Bound states of a network with two attractive vertices and one lead

The wires are AD, EF of length 1; AB, AC, BD, BF, DE of length 2. A half-infinite lead starts at B. A continuous ψ has the energy ∫ψ′² + Σαψ(vertex)², with α = −1 at E; α = −1/2 at C; α = 0 at A and B; α = 2 at D; α = 3 at F. Count the levels λ = −κ² below the continuum, and bound them.

Bounds on λ and κ are rounded outwards (lower ones down, upper ones up), and for the supersolution κ coth κℓ is rounded down and κ/sinh κℓ up. Percentages and factors come from the printed bounds, and are rounded up.

For given vertex values, named after the vertices, the least energy is approached with ψ linear on the wires and nearly constant on the leads:

2A² + 3B²/2 + 4D² + E²/2 + 9F²/2 − AB − AC − 2AD − BD − BF − DE − 2EF
= (1/2)(E − D − 2F)² + (5/2)(F − B/5 − 2D/5)² + (7/5)(B − 5A/14 − D/2)² + (11/4)(D − 5A/11)² + (193/154)(A − 77C/193)² − (77/386)C².

With one negative square, there is exactly one negative level.

Cutting every wire at its midpoint lowers all levels, and forcing ψ = 0 at a vertex's neighbours raises the lowest. Either way, each attractive vertex is left at the centre of a star, whose κ solves one equation.

vertex | cut star | pinned star
C | κ[tanh(κ)] = 1/2, κ ≤ 0.772 | unbound: Σ1/ℓ = 1/2 ≥ 1/2
E | κ[tanh(κ/2) + tanh(κ)] = 1, κ ≤ 0.888 | unbound: Σ1/ℓ = 3/2 ≥ 1

So λ₁ ≥ −0.789. No pinned star binds, though the network does.

For given vertex values, the least energy plus κ²∫ψ² is a quadratic form. Its matrix Q has the diagonal α + κ×(leads) + Σκ coth κℓ and the off-diagonals −κ/sinh κℓ. At κ = 0.42, (κ coth κℓ, κ/sinh κℓ) is (1.058, 0.972) for ℓ = 1; (0.612, 0.446) for ℓ = 2. Rounded down and applied to (6, 2, 24, 2, 3, 1), Q gives

A: 2.282×6 − 0.446×(2 + 24) − 0.972×2 = 0.152
B: 2.256×2 − 0.446×(6 + 2 + 1) = 0.498
C: 0.112×24 − 0.446×6 = 0.012
D: 4.282×2 − 0.972×6 − 0.446×(2 + 3) = 0.502
E: 0.670×3 − 0.446×2 − 0.972×1 = 0.146
F: 4.670×1 − 0.446×2 − 0.972×3 = 0.862

Such a positive vector with no negative row (a supersolution) makes Q positive semidefinite, so λ₁ ≥ −0.1764. In general Q has one negative pivot for each level below −κ². Take the pivots from A to F.

At κ = 0.411 they are 2.27, 2.15, 0.016, 0.678, 0.368, 0.232, and at 0.41 the negative one is F's −1.6, so −0.16893 ≤ λ₁ ≤ −0.16810.

Against that upper bound, κ² of the deepest cut star overstates the binding energy by at most a factor of 4.7, and the supersolution, with κ set just above the numerical ground state's, overstates it by at most 5.0%.

With R the inverse of the zero-energy form's matrix, changing one α by −1/Rᵥᵥ makes that form singular, and a level passes through zero.

vertex | α | Rᵥᵥ | the count becomes
A | 0 | 0 | 1 for every α
B | 0 | 62/77 | 2 for α < −77/62 ≈ −1.24
C | −1/2 | −386/77 | 0 for α ≥ −58/193 ≈ −0.301
D | 2 | 4/11 | 2 for α < −3/4
E | −1 | 398/77 | 2 for α < −475/398 ≈ −1.19
F | 3 | 40/77 | 2 for α < 43/40 ≈ 1.08